Choosing N-representability conditions beyond P, Q and G: the valence electrons of BeGe at 3.40 Å

BeGe, with its nuclei 3.40 Å apart along z. We keep 6 electrons in 8 localized ROHF/def2-TZVP orbitals of the triplet, and freeze the other 30. Filled in the mean field: 1 = s(Ge), 2 = s(Be). Half filled: 3 = px(Ge), 4 = py(Ge). Empty: 5 = px(Be), 6 = py(Be), 7 = pz(Ge), 8 = pz(Be).

H = Σ h_pq E_pq + ½ Σ (pq|rs)(E_pq E_rs − δ_qr E_ps), where E_pq = a_p†a_q + b_p†b_q, and a and b annihilate up and down electrons. Our bounds are for this finite model, defined by these rounded integrals, with h_pq = h_qp, (pq|rs) = (qp|rs) = (rs|pq) and all others zero. Repulsion integrals under 4 were replaced by their mean field. All energies are in millihartree.
h11 = −1903, h22 = −1302, h33 = −1499, h44 = −1499, h55 = −1108, h66 = −1108, h77 = −1529, h88 = −1145, h12 = −38, h17 = 72, h18 = 39, h27 = 80, h28 = −132, h35 = 25, h46 = 25, h78 = 27
(11|11) = 406, (11|22) = 161, (11|33) = 351, (11|44) = 351, (11|55) = 150, (11|66) = 150, (11|77) = 365, (11|88) = 160, (22|22) = 340, (22|33) = 156, (22|44) = 156, (22|55) = 338, (22|66) = 338, (22|77) = 176, (22|88) = 345, (33|33) = 340, (33|44) = 301, (33|55) = 148, (33|66) = 145, (33|77) = 310, (33|88) = 154, (44|44) = 340, (44|55) = 145, (44|66) = 148, (44|77) = 310, (44|88) = 154, (55|55) = 363, (55|66) = 325, (55|77) = 163, (55|88) = 331, (66|66) = 363, (66|77) = 163, (66|88) = 331, (77|77) = 360, (77|88) = 174, (88|88) = 376
(13|13) = 75, (14|14) = 75, (17|17) = 79, (25|25) = 71, (26|26) = 71, (27|27) = 15, (28|28) = 74, (34|34) = 19, (35|35) = 4, (37|37) = 20, (46|46) = 4, (47|47) = 20, (56|56) = 19, (57|57) = 4, (58|58) = 20, (67|67) = 4, (68|68) = 20
(11|18) = −23, (11|27) = −37, (11|28) = 32, (11|35) = −21, (11|46) = −21, (11|78) = 7, (22|17) = −31, (22|18) = 11, (22|27) = 33, (22|28) = 10, (22|35) = 15, (22|46) = 15, (22|78) = 4, (33|12) = 4, (33|17) = −4, (33|18) = −18, (33|27) = −29, (33|28) = 29, (33|35) = −19, (33|46) = −15, (33|78) = 5, (44|12) = 4, (44|17) = −4, (44|18) = −18, (44|27) = −29, (44|28) = 29, (44|35) = −15, (44|46) = −19, (44|78) = 5, (55|17) = −27, (55|18) = 10, (55|27) = 37, (55|35) = 17, (55|46) = 14, (55|78) = 4, (66|17) = −27, (66|18) = 10, (66|27) = 37, (66|35) = 14, (66|46) = 17, (66|78) = 4, (77|12) = 5, (77|18) = −16, (77|27) = −34, (77|28) = 35, (77|35) = −15, (77|46) = −15, (77|78) = 6, (88|17) = −33, (88|18) = 12, (88|27) = 33, (88|35) = 14, (88|46) = 14
(12|17) = −14, (12|28) = 7, (13|15) = −8, (13|25) = 7, (13|38) = −5, (13|58) = 4, (14|16) = −8, (14|26) = 7, (14|48) = −5, (14|68) = 4, (17|28) = −11, (17|35) = −4, (17|46) = −4, (18|27) = 4, (23|25) = 7, (23|37) = −4, (24|26) = 7, (24|47) = −4, (25|57) = 16, (26|67) = 16, (27|28) = −5, (27|35) = 5, (27|46) = 5, (28|78) = 9

How cheaply can we bound the energy E of the lowest triplet to within 7? The variational 2-RDM (two-electron reduced density matrix) lower bound, or bootstrap, is a semidefinite program. Its unknowns are the one- and two-body moments (expectation values), and it minimizes ⟨H⟩ under conditions that the true state meets. The moments that it finds, the minimizer, need not be those of any state. They can be taken real, and averaged over spin rotations and the changes of orbitals' signs that leave H unchanged. For an open shell, averaging over rotations makes the program smaller but the bound weaker. We start with the sum rules ⟨N⟩ = 6, ⟨E_pq N⟩ = 6⟨E_pq⟩ and ⟨S²⟩ = 2, and with ⟨O†O⟩ ≥ 0 for every O that removes two electrons (the P condition), adds two (Q) or moves one (G). At each step we try further conditions, going on to larger ones, up to a limit, if none gains much. We shortlist them by their results, and from that list keep the cheapest that meets the target, or else the cheapest that gains at least three quarters as much as the best.

For orbital 1, say, α1 = a1†a1, β1 = b1†b1, α1′ = 1 − α1, n1 = E11, m1 = 2 − n1, q1 = n1 − 1, S1 is its spin, and z1 and s1 project on zero and single occupation. A configuration lists the number of electrons in each orbital. The upper bound comes from a truncated configuration-interaction (CI) trial state, here CI in the configurations 22110000, 20110002, 20112000, 20110200, 02110020, 20110011, 21110010 and 11110011, at −5906.18. Its main configurations, with their weights rounded down, are 22110000 90.0%, 20110002 2.9%, 20112000 2.7%, 20110200 2.7%, 02110020 1.0%, 20110011 0.19%. We build several such states with the help of full CI, which is affordable here, and pick one with a small error. Full CI also guides the search, by showing how much is left to gain. Numbers are computed in floating point unless they are called proved. Proved bounds are rounded outwards. Unproved energies and gains can be off by 1 in their last digit, as we round them so that they add up. Working uses the printed numbers, an expectation value given without working uses the unrounded moments, and a 0 may be a small number rounded.

Step 1. P, Q and G give −5925.70, which leaves a gap of 19.52. We show a few of the moments, rounded, in units of 10⁻³. We mostly pick ones that differ a lot from the trial state's, or that a test below depends on.
moment | meaning | trial state | minimizer
n7 | electrons in pz(Ge) | 26 | 345
s3 | px(Ge) singly occupied | 1000 | 827
z1 | s(Ge) empty | 11 | 38
S1·S3 | spin correlation of s(Ge) and px(Ge) | 0 | 16
S1·S4 | spin correlation of s(Ge) and py(Ge) | 0 | 16
E72 | an electron from s(Be) to pz(Ge) | 48 | −99
E87 | an electron from pz(Ge) to pz(Be) | −11 | −147
Against the trial state, the minimizer changes the terms of H that move no electrons by +42.7. Among the others, it saves most on moving an electron from pz(Ge) to pz(Be) (−16.0), then an electron from s(Be) to pz(Ge) (−9.3), then a pair from s(Ge) to px(Ge) (−5.7).

To find the numbered tests, we scan thousands of simple inequalities at the minimizer, and pick a few that it breaks, favouring short ones with a large estimated gain.

(1) W = S1·S2 − 3 S1·S3 vanishes unless s(Ge) has an unpaired electron. If only orbital 2 has one too, W ≥ −¾, and if only 3 has, W ≥ −¾. If both have, W is −½ in the quartet and ½ ± ½√13 in the doublets. So, rounding down, W ≥ −(11/8) s1.
⟨(11/8) s1 + S1·S2 − 3 S1·S3⟩ = (11/8)(3) + (−2) − 3(16) ≈ −46, which is impossible. The trial state gives 1.3.

(2) While s(Ge) holds one electron, the other orbitals have spin ½ or 3/2, to make 1 in all. Then S1·S = ½(S² + S1² − (S − S1)²) is 1 or −½. So S1·S ≤ s1.
⟨S1·S⟩ = ⟨¾ s1 + S1·S2 + S1·S3 + S1·S4 + S1·S5 + S1·S6 + S1·S7 + S1·S8⟩ = ¾(3) + (−2) + 16 + 16 + (−1) + (−1) + 4 + (−3) ≈ 31
⟨s1 − S1·S⟩ = 3 − 31 = −28, which is impossible. The trial state gives 0.8.

Erdahl's T1 condition is ⟨O†O + OO†⟩ ≥ 0 for any sum O of products of three annihilators. The three-body terms cancel. T2 is like T1, but for products of a creator followed by two annihilators. T2′ extends T2 by letting each of its two squares add its own single annihilators, on any of the same orbitals, to O. Braces limit O to some orbitals. Three sets in braces give the orbitals for each of O's three factors.
A condition's cost is its number of Lagrange multipliers: one for an equation or inequality, and r(r + 1)/2 for each spin block with r rows, which makes 6304 for P, Q and G. Its least eigenvalue is that of its matrix at the current minimizer, in the moments' units, with a row for each distinct product of operators. Its gain is the rise in the bound when we add it and solve again.
To search for good orbitals for a type of condition, we estimate the gains of many choices, solve with up to three of the most promising, and list the best. Other candidates may just take the orbitals of a numbered test. In all we solve with 11 conditions, and list 8.
condition | cost | least eigenvalue | gain
(2) alone | 1 | – | 1.45
(1) alone | 1 | – | 1.13
(2) for every choice of orbitals | 8 | – | 1.45
T2′ on {1,3} | 81 | −20 | 1.12
T2′ on {1,8}†{1}{3,4} | 146 | −21 | 3.04
(1) for every choice of orbitals | 336 | – | 2.38
T1 on {1,2,4,7,8} | 875 | −20 | 2.02
T2 on {1,2,5,6,8}†{1}{3,4,5,7,8} | 1600 | −23 | 4.37
We keep T2 on {1,2,5,6,8}†{1}{3,4,5,7,8}, and the gap falls to 15.15.

Step 2. The unit is now 10⁻⁴.
moment | meaning | trial state | minimizer
n7 | electrons in pz(Ge) | 262 | 3304
q4 | excess electrons in py(Ge) | 0 | −1928
s4 | py(Ge) singly occupied | 10000 | 8043
E87 | an electron from pz(Ge) to pz(Be) | −107 | −1455
E64E35 | electrons from py(Ge) to py(Be) and from px(Be) to px(Ge) | 0 | 684

(3) X = α3 + β3 + α4 + β4 − α1′ − 1 takes integer values, so X(X − 1) ≥ 0.
⟨½X(X − 1)⟩ = ⟨1 + 2 α1′ − α3 − β3 − α4 − β4 − α1′α3 − α1′β3 − α1′α4 − α1′β4 + α3β3 + α3α4 + β3α4 + α3β4 + β3β4 + α4β4⟩ = 10000 + 2(261) − 4221 − 4221 − 4036 − 4036 − 89 − 87 − 174 − 179 + 10 + 1998 + 999 + 999 + 1998 + 14 = −503, which is impossible. The trial state gives 0.

(4) This tests the amplitude for moving a pair from px(Be) to py(Be) with the T2 operators u = b5†a3b6, v = b5†b4a5 and w = a6†a3a5, writing (u,v) for ⟨u†v + vu†⟩.
(u,u) = ⟨α3β5′β6 + α3′β5β6′⟩ = ⟨β5 − α3β5 + α3β6 − β5β6⟩ = 360 − 30 + 217 − 13 = 534
(v,v) = ⟨β4α5β5′ + β4′α5′β5⟩ = ⟨β5 + β4α5 − β4β5 − α5β5⟩ = 360 + 197 − 196 − 316 = 45
(w,w) = ⟨α3α5α6′ + α3′α5′α6⟩ = ⟨α6 + α3α5 − α3α6 − α5α6⟩ = 373 + 4 − 235 − 13 = 129
(u,v) = ⟨−a3†b6†b4a5⟩ = −180
(u,w) = ⟨a6†b6†b5a5⟩ = 313
(v,w) = ⟨a6†b4†b5a3⟩ = −2
For O = u + v − w, (O,O) = 534 + 45 + 129 + 2(−180) − 2(313) − 2(−2) = −274, which is impossible. The trial state gives 0.

Doublet or quartet limits O to that spin. We can ask that a few orbitals have a positive reduced density matrix, with only the electron numbers and spins that the other orbitals can complete. Its higher moments are new unknowns, shared with any other condition on those orbitals. Three-positivity is ⟨O†O⟩ ≥ 0 for every O with terms of degree one and three, with the three-body moments as new unknowns. A density matrix has a row for each allowed state. Higher moments are chosen to make the least eigenvalue as large as possible, even where kept conditions share them.
We solve with 18 conditions, and list 11.
condition | cost | least eigenvalue | gain
density matrix of {1,3,4} | 104 | −20 | 1.13
T2 on {5,6}†{3,4}{5,6} | 172 | −133 | 0.31
T2 on {2,7,8}†{1,7}{2,8} | 378 | −89 | 0.62
T2′ on {2,7,8} | 606 | −89 | 0.34
T1 on {1,2,3,4,7} | 875 | −157 | 1.25
density matrix of {3,4,5,6} | 879 | −5.4 | 1.33
three-positivity on {2,7,8} | 1094 | −78 | 0.76
T2′ on {2,7,8}†{1,2,3}{1,2,7} | 1549 | −332 | 0.89
density matrices of {1,2,7,8} and {2,3,7,8} | 1758 | −7.5 | 3.58
T1 on {1,2,3,4,7,8} | 2695 | −180 | 1.74
quartet T2 on {2,5,6,8}†{2,4,5,6,7,8}{3,4,5,6,7,8} | 3570 | −96 | 0.76
We keep the density matrices of {1,2,7,8} and {2,3,7,8}, and the gap falls to 11.57.

Step 3.
moment | meaning | trial state | minimizer
n7 | electrons in pz(Ge) | 262 | 1649
q4 | excess electrons in py(Ge) | 0 | −777
s4 | py(Ge) singly occupied | 10000 | 9204
q4n5 | excess electrons in py(Ge) times electrons in px(Be) | 0 | 187
E87 | an electron from pz(Ge) to pz(Be) | −107 | −669

(5) An orbital that is empty or doubly occupied acts as a spin ½ (Anderson's pseudospin), which adding a pair flips. W = ¼[(n4 − 1)(n5 − 1) − (E45² + E54²)] is a product of the pseudospins of py(Ge) and px(Be). It is ¼ or −¾ if neither is singly occupied, and otherwise 0. So W ≤ ¼(1 − s4).
⟨¼(1 − s4) − W⟩ = ⟨¼ + ¼ q4 − ¼ s4 − ¼ q4n5 + ½ E54²⟩ = 2500 + ¼(−777) − ¼(9204) − ¼(187) + ½(−29) = −56.5, which is impossible. The trial state gives 0.

We solve with 17 conditions, and list 12. From a long list like this one we also drop some at random, but never the best of all.
condition | cost | least eigenvalue | gain
(5) for every choice of orbitals | 56 | – | 0.03
T2′ on {4,5,6}†{3,4}{5,6} | 606 | −125 | 0.44
three-positivity on {2,4,6} | 1094 | −126 | 0.30
T1 on {1,2,3,4,5,7,8} | 6958 | −121 | 0.73
T1 on {2,5,7}{1,5,6,7,8}{1,2,3,4,6,7,8} | 7501 | −136 | 1.03
T2′ on {2,4,5,6,7}†{2,5,6}{2,3,4,7} | 9668 | −373 | 1.02
T2′ on {2,5,6,7,8} | 10455 | −102 | 0.87
all of T1 | 15792 | −141 | 1.44
three-positivity on {2,5,6,7,8} | 21330 | −86 | 1.15
T2′ on {2,4,5,6,8}†{2,5,6,8}{2,3,4,5,7} | 22570 | −239 | 1.34
T2 on {2,4,5,6,8}†{2,5,6,8}{2,3,4,5,7,8} | 23205 | −228 | 1.29
T2 on {2,3,4,5,6,7,8}†{2,5,6,7,8}{2,3,4,6,7,8} | 57456 | −409 | 2.13
We keep T2 on {2,3,4,5,6,7,8}†{2,5,6,7,8}{2,3,4,6,7,8}, and the gap falls to 9.44.

Step 4.
moment | meaning | trial state | minimizer
n7 | electrons in pz(Ge) | 262 | 1874
q4 | excess electrons in py(Ge) | 0 | −927
s4 | py(Ge) singly occupied | 10000 | 9057
m1q4 | holes in s(Ge) times excess electrons in py(Ge) | 0 | 188
E87 | an electron from pz(Ge) to pz(Be) | −107 | −730
Against the trial state, the minimizer changes the terms of H that move no electrons by +22.1. Among the others, it saves most on moving an electron from pz(Ge) to pz(Be) (−7.2), then an electron from s(Be) to pz(Ge) (−4.3), then a pair from s(Ge) to py(Ge) (−2.4).

(6) X = α4 + β4 − α1′ takes integer values, so X(X − 1) ≥ 0.
⟨½X(X − 1)⟩ = ⟨α1′ − α1′α4 − α1′β4 + α4β4⟩ = 238 − 159 − 172 + 8 = −85, which is impossible. The trial state gives 0.

(7) X = −q3 − q4, or 2 less the electrons in px(Ge) and py(Ge), takes integer values, so X² ≥ X.
⟨X⟩ = ⟨−q3 − q4⟩ = −(−785) − (−927) = 1712
⟨X²⟩ = ⟨2 − s3 − s4 + 2 q3q4⟩ = 20000 − 9201 − 9057 + 2(−118) = 1506
⟨½X(X − 1)⟩ = ½(1506) − ½(1712) = −103, which is impossible. The trial state gives 0.

We solve with 8 conditions, and list 7.
condition | cost | least eigenvalue | gain
density matrix of {1,4} | 15 | −22 | 0.04
density matrix of {3,4} | 15 | −13 | 0.06
(7) for every choice of orbitals | 28 | – | 0.06
three-positivity on {1,4,6,8} | 5732 | −53 | 0.38
all of T1 | 15792 | −145 | 1.30
T2′ on {2,3,5,6,7,8} | 30201 | −108 | 1.08
T2′ on {1,2,5,7,8}†{1,2,4,5,6,7,8}{1,2,3,4,5,6,7,8} | 64816 | −125 | 1.86
We keep T2′ on {1,2,5,7,8}†{1,2,4,5,6,7,8}{1,2,3,4,5,6,7,8}, and the gap falls to 7.58.

Step 5.
moment | meaning | trial state | minimizer
n7 | electrons in pz(Ge) | 262 | 1487
q3 | excess electrons in px(Ge) | 0 | −669
s3 | px(Ge) singly occupied | 10000 | 9312
q3n6 | excess electrons in px(Ge) times electrons in py(Be) | 0 | 82
E87 | an electron from pz(Ge) to pz(Be) | −107 | −584

(8) W = ¼[(n3 − 1)(n6 − 1) − (E36² + E63²)] is a product of the pseudospins of px(Ge) and py(Be). It is ¼ or −¾ if neither is singly occupied, and otherwise 0. So W ≤ ¼(1 − s3).
⟨¼(1 − s3) − W⟩ = ⟨¼ + ¼ q3 − ¼ s3 − ¼ q3n6 + ½ E63²⟩ = 2500 + ¼(−669) − ¼(9312) − ¼(82) + ½(−11) = −21.25, which is impossible. The trial state gives 0.

condition | cost | least eigenvalue | gain
(8) for every choice of orbitals | 56 | – | 0.01
T2′ on {1,2,3,4,7,8} | 30201 | −23 | 0.54
T2′ on {1,2,3,4,5,6,7,8}†{1,2,3,4,7,8}{1,2,3,4,7,8} | 53620 | −54 | 1.62
T2 on {1,2,5,6,7,8}†{1,3,4,6,7}{2,3,4,5,6,8} | 57411 | −50 | 0.19
We keep T2′ on {1,2,3,4,5,6,7,8}†{1,2,3,4,7,8}{1,2,3,4,7,8}, and the gap falls to 5.96.

These five additions cost 179250, and meet the target. Leaving out each addition in turn would lose 0.00, 0.25, 0.07, 0.51 and 1.62. So T2′ on {1,2,5,7,8}†{1,2,4,5,6,7,8}{1,2,3,4,5,6,7,8}, the costliest that the target can spare, could now be dropped, which would save 64816 and leave a gap of 6.47. For comparison, P, Q and G would leave 14.70 with all of T1 at a cost of 15792, or 5.10 with all of T2′ at a cost of 164856.

For the member of the multiplet with Sz = S, which S₊ annihilates, instead of the average over rotations, P, Q and G alone would cost 18200 and leave an energy gap of 8.86.

For the conditions that we kept, the Lagrange multipliers write H as a constant plus terms with nonnegative expectation values (a sum-of-squares certificate, too long to print). Rounding them and the trial state, checking in exact arithmetic and rounding the result outwards proves −5912.15 ≤ E ≤ −5906.18.
Evaluating the certificate in the trial state shows where the remaining gap is, rounded so as to add up: 0.58 in P, 0.94 in Q, 0.61 in G, 0.42 in the density matrices of {1,2,7,8} and {2,3,7,8}, 0.04 in T2 on {2,3,4,5,6,7,8}†{2,5,6,7,8}{2,3,4,6,7,8}, 1.04 in T2′ on {1,2,5,7,8}†{1,2,4,5,6,7,8}{1,2,3,4,5,6,7,8} and 2.33 in T2′ on {1,2,3,4,5,6,7,8}†{1,2,3,4,7,8}{1,2,3,4,7,8}. The other condition has under 0.01. Full CI gives −5909.94, so 3.76 of the gap is the trial state's own error.